Bounds on the charge gap of a C₈H₈ non-Kekulé diradical with one triangle in the Hubbard model

The molecule is C₈H₈, with the SMILES [CH2]C(=C)C([CH2])=C1C=C1. Its eight carbons, numbered in that order, have one π orbital each, and the eight bonds are 1–2–3, 4–5, 6–7–8, 2–4, 4–6 and 6–8. The Hamiltonian is H = −t Σ hᵢⱼ + U Σ nᵢ↑nᵢ↓, where hᵢⱼ = Σσ (c†ᵢσ cⱼσ + h.c.) hops along a bond. Here t = 1 and U = 2, so energies are in units of t.

E(N) is the lowest energy of this finite lattice model with N π electrons and any spin. We bound Δ = E(9) + E(7) − 2E(8), the model's ionization energy less its electron affinity.

Bounds are rounded outwards (lower ones down, upper ones up). Differences and percentages come from the printed numbers.

The Hückel levels are −2.3278, −1.6942, −0.7897, 0, 0.5017, 1, 1.2320 and 2.0779, so eight free electrons close a shell below a gap of 0.5017. Atom by atom, the frontier orbitals are (0.71, 0, −0.71, 0, 0, 0, 0, 0) at 0 and (0.20, −0.10, 0.20, −0.34, 0.69, −0.41, 0.28, 0.28) at 0.5017.

energy | N = 7 | N = 8 | N = 9 | second difference
free electrons | −9.6234 | −9.6234 | −9.1217 | 0.5017
least interaction energy | 0 | 0 | 2 | 2
best determinant found (upper bounds) | −6.850 | −5.579 | −3.981 | 0.327
Lanczos vector (upper bounds) | −7.279 | −5.989 | −4.428 | 0.271

The Lanczos vectors have spins 1/2, 0 and 1/2. To prove Δ > 0, lower bounds on E(7) and E(9) must add up to more than 2×(−5.989) = −11.978. For each N we minimize ⟨H⟩ over moments for which ⟨A†B⟩ is a positive semidefinite matrix and ⟨A†(Σnᵢ − N)⟩ = 0, averaging over the four permutations of the atoms that preserve H, and verify the dual solution in interval arithmetic. For N = 7 and 9 every multiplet has a member with total Sᶻ = ½, so that is fixed too. Rung 0 draws A and B from 1, cᵢσ, nᵢ, nᵢ↑nᵢ↓, cᵢ↑cᵢ↓ and the spins Sᵢ, and each later rung adds a family, all together with adjoints, spin-rotated images and i ↔ j.

rung | added | most moments | seconds | E(7) ≥ | E(8) ≥ | E(9) ≥ | Δ ≥ | Δ ≤
0 | – | 233 | 0.4 | −9.623 | −8.820 | −6.819 | −4.464 | 5.933
1 | nᵢ↓cᵢ↑ on the 8 atoms | 331 | 0.5 | −7.527 | −6.634 | −5.017 | −0.566 | 1.561
2 | Sᶻᵢcⱼ↑ + S⁻ᵢcⱼ↓ on the 8 bonds | 645 | 3.6 | −7.341 | −6.192 | −4.598 | 0.039 | 0.677
3 | Sᶻᵢcₖ↑ + S⁻ᵢcₖ↓ on the 8 pairs i, k two bonds apart | 1160 | 6.2 | −7.309 | −6.097 | −4.529 | 0.140 | 0.487
4 | c†ⱼ↓cᵢ↑cᵢ↓ on the 8 bonds | 1708 | 13 | −7.304 | −6.078 | −4.503 | 0.171 | 0.449
5 | c†ᵢσ cⱼσ′ and cᵢσ cⱼσ′ on the 8 bonds | 1975 | 17 | −7.297 | −6.052 | −4.467 | 0.214 | 0.397
6 | nᵢcⱼ↑ on the 8 bonds | 2595 | 39 | −7.290 | −6.034 | −4.449 | 0.239 | 0.361

Rung 2 is the first to prove Δ > 0. By the last, eight electrons are favoured over both 7 and 9 for every chemical potential between −5.989 + 7.290 = 1.301 and −4.449 + 5.989 = 1.540. The last brackets on the three energies are 0.011, 0.045 and 0.021 wide, which makes that on Δ 0.122 wide, or 45% of the trial states' |Δ|.

Rung 6 gives these bounds when it is told less about the sector.

rung 6 with | E(7) ≥ | E(8) ≥ | E(9) ≥ | Δ ≥ | Δ ≤
no condition on Sᶻ | −7.297 | −6.034 | −4.459 | 0.222 | 0.361
only ⟨Σnᵢ⟩ = N | −7.297 | −6.034 | −4.459 | 0.222 | 0.361

These are some of the last rung's uncertified moments, with the symmetry-averaged trial states' in brackets.

moment | N = 7 | N = 8 | N = 9
⟨n₁⟩ | 0.994 (0.995) | 1.049 (1.019) | 1.387 (1.417)
⟨n₂⟩ | 0.995 (0.996) | 1.032 (1.008) | 1.147 (1.151)
⟨n₄⟩ | 0.975 (0.976) | 1.103 (1.110) | 1.117 (1.114)
⟨n₅⟩ | 0.914 (0.912) | 1.095 (1.084) | 1.135 (1.131)
⟨n₆⟩ | 0.719 (0.717) | 0.965 (1.015) | 1.027 (1.022)
⟨n₇⟩ | 0.705 (0.704) | 0.854 (0.872) | 0.900 (0.874)
Σ⟨nᵢ↑nᵢ↓⟩ | 0.907 (0.916) | 1.257 (1.231) | 1.989 (2.039)

For other values of U rung 6 gives:

U | E(7) | E(8) | E(9) | Δ ≥ | trial Δ | Δ ≤
1 | [−8.321, −8.318] | [−7.571, −7.567] | [−6.626, −6.623] | 0.187 | 0.193 | 0.201
4 | [−5.879, −5.844] | [−4.154, −4.084] | [−1.167, −0.999] | 1.122 | 1.325 | 1.465
8 | [−4.497, −4.428] | [−2.422, −2.329] | [3.936, 4.114] | 4.097 | 4.344 | 4.530
16 | [−3.515, −3.447] | [−1.269, −1.211] | [12.730, 12.856] | 11.637 | 11.831 | 11.947